Moment hierarchy for the mixed-spin (1, 1/2) Heisenberg model on the bond-decorated dice lattice, J = (0.2, 1)

Spins 1 (A and C sites) and 1/2 (B sites) sit on the infinite dice lattice with an extra site on every bond. Its 2D cell has nine sites (A, B1, B2, C1 to C6), and C1(1,0) is C1 shifted by (1,0) cells. Each cell's twelve bonds form two symmetry classes:
class 1, J₁ = 0.2: B1–C1, B1–C2, B1–C3, B2–C4, B2–C5, B2–C6 (making three-arm stars)
class 2, J₂ = 1: A–C1(1,0), A–C2, A–C3(0,1), A–C4, A–C5(1,−1), A–C6(1,0) (making six-arm stars)
H = Σ J Sᵢ·Sⱼ counts each bond once, with ħ = 1. Bound the ground-state energy per site, e.

Bounds and proved ranges are rounded outwards (lower ends down, upper ends up). Gaps and percentages come from the printed numbers.

Let c₁, c₂ be the means of ⟨S·S⟩ over each class. Then e = (2/15)c₁ + (2/3)c₂. Squares give a first bound. Their four-spin terms cancel by S×S = iS, and an unbonded pair is given its extreme S·S.
Let S be A's spin, and L₂ the sum over C1(1,0), C2, C3(0,1), C4, C5(1,−1), C6(1,0). For U = −7S − L₂ + iS×L₂ and V = 7 + S·L₂,
  0 ≤ U†·U + V² = 147 + 39S·L₂ + 3L₂².
On average S·L₂ = 6c₂ and L₂² ≤ 42, so 234c₂ ≥ −273.
Let S be B1's spin, and L₁ the sum over C1, C2, C3. For U = −4S − 0.5 L₁ + iS×L₁ and V = 2 + S·L₁,
  0 ≤ U†·U + V² = 16 + 14S·L₁ + L₁².
On average S·L₁ = 3c₁ and L₁² ≤ 12, so 42c₁ ≥ −28.
Multiplying by 0.002849 and 0.003175 and adding gives e ≥ −0.86668 + R, with the remainder R = −0.00002 c₁ + 0.0000007 c₂ (rounded away from zero). Since c₁ ≤ 1/2 and c₂ ≥ −2, R ≥ −0.00002. So e ≥ −0.8667.

Any state bounds e from above. These repeat a unit along the given cell vectors, perhaps with commuting or disjoint gates on top, so that interval arithmetic can evaluate them on the infinite lattice.
optimized unit | repeated by | e ≤
nine unentangled spins | (1,0) (0,1) | −0.7333
nine spins with 12 commuting gates exp(−iθSᶻSᶻ), one a bond, in local axes | (1,0) (0,1) | −0.8421
one 11-site and one 7-site cluster | (1,0) (1,−2) | −0.8464
one 11-site and one 7-site cluster joined by four 3-site gates | (1,0) (1,−2) | −0.8528

The matrix ⟨P†Q⟩ over any list of operators is positive semidefinite in every state. A ground state averaged over symmetries keeps its energy, so entries can be equated under translations and 12 point operations, and many vanish or coincide by spin symmetries and time reversal. Optimizing over the remaining entries, or moments, is a semidefinite program, whose dual certificate is verified in interval arithmetic. Lists are centred on A, B1 and C1, with 1 included, and reach is the sum of an operator's sites' distances from the centre, in bonds. For example, with A, C2, C4 as sites 0 to 2, the matrix's real part, summed over components, includes
P \ Q | S₀ | S₁ | S₂ | iS₀×S₁ | iS₀×S₂
S₀ | 2 | c₂ | c₂ | −c₂ | −c₂
S₁ | c₂ | 2 | ⟨S₁·S₂⟩ | c₂ | 0
S₂ | c₂ | ⟨S₁·S₂⟩ | 2 | 0 | c₂
iS₀×S₁ | −c₂ | c₂ | 0 | 4 − c₂ − ⟨(S₀·S₁)²⟩ | 2⟨S₁·S₂⟩ − Re⟨(S₀·S₁)(S₀·S₂)⟩
iS₀×S₂ | −c₂ | 0 | c₂ | 2⟨S₁·S₂⟩ − Re⟨(S₀·S₁)(S₀·S₂)⟩ | 4 − c₂ − ⟨(S₀·S₂)²⟩

rung | operators added (how many at each centre) | moments | e ≥ | relative gap to −0.8528 | uncertified c₁, c₂ | seconds
1 | Sᵢ to reach 1 (7+4+3) | 7 | −1.4967 | 76% | −1.22, −2.00 | <0.1
2 | Sᵢ to reach 6 (73+64+73) | 130 | −1.4967 | 76% | −1.22, −2.00 | 0.2
3 | Sᵢ·Sⱼ on bonds to reach 7 (36+36+36) | 208 | −1.4394 | 69% | −0.80, −2.00 | 0.2
4 | Sᵢ×Sⱼ on bonds to reach 7 (36+36+36) | 354 | −0.9286 | 8.9% | −0.65, −1.26 | 0.5
5 | rank-2 SᵢSⱼ on bonds to reach 7 (36+36+36) | 354 | −0.9286 | 8.9% | −0.65, −1.26 | 0.6
6 | products of spins two steps apart to reach 2 (63+18+24) | 715 | −0.8566 | 0.45% | −0.62, −1.16 | 1
7 | three-spin products to reach 3 (84+24+32) | 1341 | −0.8558 | 0.35% | −0.62, −1.16 | 3
8 | Sᵢ to reach 7 (103+97+89); Sᵢ·Sⱼ on bonds to reach 9 (60+57+52); Sᵢ×Sⱼ on bonds to reach 11 (84+78+81); rank-2 SᵢSⱼ on bonds to reach 9 (60+57+52); products of spins two steps apart to reach 6 (171+207+144); three-spin products to reach 6 (132+84+104) | 4429 | −0.8552 | 0.28% | −0.62, −1.16 | 41
Rank 2 is the symmetric traceless part of the tensor product, and pairs two steps apart get all three products. Three-spin products live on connected triples, as Sᵢ(Sⱼ·Sₖ) and Sᵢ·(Sⱼ×Sₖ). The levels of a six-arm star require 6c₂ ≥ −7, but rungs 1, 2, 3, 4 and 5 have −12.00, −12.00, −12.00, −7.56 and −7.56. Rung 6 has −6.96.

Starting from rung 7's −0.8558, each group of operators is either dropped or extended by one shell, and the extensions' gains were used to choose rung 8:
operators | e ≥ if dropped | next reach (how many) | moments | e ≥ if extended
Sᵢ | −0.8705 | 7 (103+97+89) | 1556 | −0.8558
Sᵢ·Sⱼ on bonds | −0.8569 | 9 (60+57+52) | 1444 | −0.8558
Sᵢ×Sⱼ on bonds | −0.9846 | 9 (60+57+52) | 1546 | −0.8557
rank-2 SᵢSⱼ on bonds | −0.8558 | 9 (60+57+52) | 1649 | −0.8558
products of spins two steps apart | −0.8570 | 4 (99+63+78) | 1712 | −0.8554
three-spin products | −0.8566 | 5 (84+24+76) | 1661 | −0.8557
Dropping Sᵢ×Sⱼ on bonds costs most, 0.1288 or 4293% of that rung's gap. Of the extensions that were run, that of products of spins two steps apart gains most, 0.0004 or 13% of that rung's gap. Adding Sᵢ·Sⱼ on bonds gained 0.0573 at first, but only 0.0011 of that is lost by dropping them now.

Rung 8 raises the −0.8667 worked out above to −0.8552, with a separate certificate that isn't printed. So −0.8552 ≤ e ≤ −0.8528, which is 0.1195 to 0.1219 below the unentangled state's −0.7333. Quantum Monte Carlo on 900 sites at temperature 1/120 (after a run at 1/20 came out above the upper bound) gives an uncertified −0.8541 ± 0.0001. Minimizing and maximizing a mean under rung 7 and e ≤ −0.8528 bounds it too.
symmetry-averaged mean | rung 8, uncertified | best trial state | proved range
c₁ | −0.615 | −0.604 | −0.649 to −0.567
c₂ | −1.160 | −1.159 | −1.166 to −1.149
S·S on A–B1 (2 steps) | 0.427 | not run | 0.388 to 0.459
S·S on A–C1 (3 steps) | −0.812 | not run | −0.893 to −0.676 (valid, but the solve stopped short)
S·S on A–A(1,0) (4 steps) | 0.702 | not run | 0.541 to 0.837

At other values of J₁, rung 7 and a state with commuting gates, its repeating unit and angles chosen afresh for each row, give these bounds, beside the rung's uncertified means:
J₁ | e ≥ | e ≤ | relative gap | c₁ | c₂ | S·S on A–B1
−0.4 | −0.9078 | −0.8990 | 0.98% | 0.49 | −1.17 | −0.43
−0.2 | −0.8427 | −0.8338 | 1.1% | 0.49 | −1.17 | −0.42
0 | −0.7778 | −0.7686 | 1.2% | −0.05 | −1.17 | 0.04
0.4 | −0.9399 | −0.9232 | 1.8% | −0.64 | −1.15 | 0.41
0.6 | −1.0258 | −1.0068 | 1.9% | −0.65 | −1.15 | 0.40
1 | −1.1996 | −1.1772 | 1.9% | −0.65 | −1.14 | 0.39